5 spin-polarized fermions with linear attraction and Coulomb repulsion in 3D

In the 3D continuum (ħ = 1), 5 spin-polarized fermions have H = Σ pᵢ²/2 + Σ (1/(4rᵢⱼ) + rᵢⱼ), with 10 pairs. Bound the lowest energy E at zero total momentum.

Final and intermediate bounds are rounded outwards (lower ones down, upper ones up), with their coefficients rounded in the safe direction. Gaps come from the printed numbers.

1. Hall and Post's identity. At zero total momentum Σ pᵢ² = Σ (pᵢ − pⱼ)²/5, so H is 2/5 of a sum over pairs of h = −∇² + 5/(8r) + 5r/2. All 10 pairs are odd in r.

2. A Coulomb envelope. Positive powers of r are convex in 1/r, so they lie above their tangents, and −∇² − g/r ≥ −g²/(2ℓ + 2)² at angular momentum ℓ.
Touching at r = 1.5, h ≥ −∇² + 7.5 − 5/r ≥ 7.5 − 5²/16 = 5.9375 for odd pairs.
So E ≥ 4·5.9375 = 23.75.

3. Local energies. If φu > 0 and Q = r(h − ε)(φu)/φ ≥ 0, then h ≥ ε at that angular momentum, by Barta's inequality. The polynomial u is the series solution of Q = 0, cut off and rounded down.
Odd pairs are lowest at ℓ = 1.
ε = 6.1, φ = r·exp(−1.6r): Q = −ru″ − (4 − 3.2r)u′ + (7.025 − 8.66r + 2.5r²)u.
Then u = 1 + 1.75r gives Q ≥ 0.025 + 9.233r − 12.66r² + 4.375r³ ≥ 0, as 12.66² ≤ 4·9.233·4.375.
ε = 6.43, φ = r·exp(−2.5r): Q = −ru″ − (4 − 5r)u′ + (10.625 − 12.68r + 2.5r²)u.
Then u = 1 + 2.65r + 2.87r² + 1.56r³ gives Q ≥ 0.025 + 0.02625r + 0.01175r² + 10.20r³ − 12.61r⁴ + 3.9r⁵ ≥ 0, as 12.61² ≤ 4·10.20·3.9.
ε = 6.57, φ = r·exp(−3.5r): Q = −ru″ − (4 − 7r)u′ + (14.625 − 18.82r + 2.5r²)u.
Then u = 1 + 3.656r + 6.024r² + 5.896r³ + 3.779r⁴ + 1.629r⁵ + 0.4529r⁶ gives Q ≥ 0.001 + 0.001r + 0.00308r² + 0.00132r³ + 0.017155r⁴ + 0.001745r⁵ + 4.4351r⁶ − 4.4511r⁷ + 1.1322r⁸ ≥ 0, as 4.4511² ≤ 4·4.4351·1.1322.
The first polynomial gives E ≥ 4·6.1 = 24.4, and the last E ≥ 4·6.57 = 26.28.

4. A trial state. Fill the unit oscillator's orbitals, labelled by Cartesian quanta: (0,0,0) (1,0,0) (0,1,0) (0,0,1) (2,0,0) for all spins parallel. The pair distribution follows from the form factors ⟨a|e^(ik·r)|b⟩, quoted without e^(−x/2), where x = k²/2. Each mode contributes the Laguerre polynomial Lₙ(y) on the diagonal, and the squared modulus (m!/n!)y^(n−m)[Lₘ^(n−m)(y)]² between m < n quanta, with y half the square of that component of k. The squared form factors between different orbitals average to x/3 for (0,0,0)(1,0,0), (0,0,0)(0,1,0), (0,0,0)(0,0,1); x²/10 for (0,0,0)(2,0,0); x²/15 for (1,0,0)(0,1,0), (1,0,0)(0,0,1), (0,1,0)(0,0,1); 2x/3 − 0.4x² + x³/14 for (1,0,0)(2,0,0); x³/70 for (0,1,0)(2,0,0), (0,0,1)(2,0,0).
Averaged over directions, the square of the diagonal form factors' sum is 25 − 50x/3 + 62x²/15 − 17x³/35 + x⁴/36.
Exchange removes the sum of all squared moduli, 5 + 1.4x² − 3x³/35 + x⁴/36.
Halving the rest, Σ⟨e^(ik·rᵢⱼ)⟩ = (10 − 25x/3 + 41x²/30 − x³/5)e^(−x). By Fourier transformation, xʲe^(−x) adds to ⟨rˢ⟩ the Gaussian's value times (−s/2)(1 − s/2)…(j − 1 − s/2).
In Σ⟨1/rᵢⱼ⟩ the powers of x count as 1, 1/2, 3/4, 15/8 times √(2/π), which gives (10 − 25/6 + 1.025 − 3/8)·√(2/π) ≤ 5.1730.
In Σ⟨rᵢⱼ⟩ the powers of x count as 1, −1/2, −1/4, −3/8 times 2√(2/π), which gives (10 + 25/6 − 41/120 + 0.075)·2√(2/π) ≤ 22.182.
No particle can lose a quantum, so the centre of mass is in its ground state, and the relative motion has the oscillator energy 5 + 6 = 11, half of it kinetic.

5. The upper bound. Stretching that state by t gives ⟨H⟩ ≤ 11/(2t²) + 1.2933/t + 22.182t. At t = 0.82, E ≤ 27.947.

Result: 26.28 ≤ E ≤ 27.947. Relative to the trial state's kinetic energy, (11/2)/0.82² ≈ 8.18, the gaps are 51.3% (Coulomb envelope), 43.4% (first polynomial) and 20.4% (last polynomial). The pair's numerical solution, which guided each ε, would give 26.470 (uncertified).

Second case. 5 spin-polarized fermions have H = Σ pᵢ²/2 + Σ (1/(2rᵢⱼ) + rᵢⱼ), with 10 pairs.

1. Hall and Post's identity. At zero total momentum Σ pᵢ² = Σ (pᵢ − pⱼ)²/5, so H is 2/5 of a sum over pairs of h = −∇² + 5/(4r) + 5r/2. All 10 pairs are odd in r.

2. A Coulomb envelope.
Touching at r = 1.6, h ≥ −∇² + 8 − 5.15/r ≥ 8 − 5.15²/16 ≥ 6.3423 for odd pairs.
So E ≥ 4·6.3423 ≥ 25.369.

3. Local energies.
Odd pairs are lowest at ℓ = 1.
ε = 6.5, φ = r·exp(−1.7r): Q = −ru″ − (4 − 3.4r)u′ + (8.05 − 9.39r + 2.5r²)u.
Then u = 1 + 2.0r gives Q ≥ 0.05 + 13.5r − 16.3r² + 5r³ ≥ 0, as 16.3² ≤ 4·13.5·5.
ε = 6.81, φ = r·exp(−2.4r): Q = −ru″ − (4 − 4.8r)u′ + (10.85 − 12.57r + 2.5r²)u.
Then u = 1 + 2.71r + 2.98r² + 1.63r³ gives Q ≥ 0.01 + 0.0415r + 0.0363r² + 10.47r³ − 13.04r⁴ + 4.075r⁵ ≥ 0, as 13.04² ≤ 4·10.47·4.075.
ε = 6.90, φ = r·exp(−2.8r): Q = −ru″ − (4 − 5.6r)u′ + (12.45 − 14.74r + 2.5r²)u.
Then u = 1 + 3.112r + 4.143r² + 3.033r³ + 1.265r⁴ gives Q ≥ 0.002 + 0.0016r + 0.01707r² + 0.00743r³ + 9.7363r⁴ − 11.064r⁵ + 3.1625r⁶ ≥ 0, as 11.064² ≤ 4·9.7363·3.1625.
ε = 6.98, φ = r·exp(−3.4r): Q = −ru″ − (4 − 6.8r)u′ + (14.85 − 18.54r + 2.5r²)u.
Then u = 1 + 3.712r + 6.182r² + 6.086r³ + 3.899r⁴ + 1.664r⁵ + 0.4484r⁶ gives Q ≥ 0.002 + 0.0048r + 0.00942r² + 0.02522r³ + 0.01351r⁴ + 0.00034r⁵ + 3.8504r⁶ − 4.1534r⁷ + 1.121r⁸ ≥ 0, as 4.1534² ≤ 4·3.8504·1.121.
The first polynomial gives E ≥ 4·6.5 = 26, and the last E ≥ 4·6.98 = 27.92.

4. A trial state. As in the last case.

5. The upper bound. Stretching that state by t gives ⟨H⟩ ≤ 11/(2t²) + 2.5865/t + 22.182t. At t = 0.84, E ≤ 29.507.

Result: 27.92 ≤ E ≤ 29.507. Relative to the trial state's kinetic energy, (11/2)/0.84² ≈ 7.79, the gaps are 53.1% (Coulomb envelope), 45.0% (first polynomial) and 20.4% (last polynomial). The pair's numerical solution would give 28.110 (uncertified).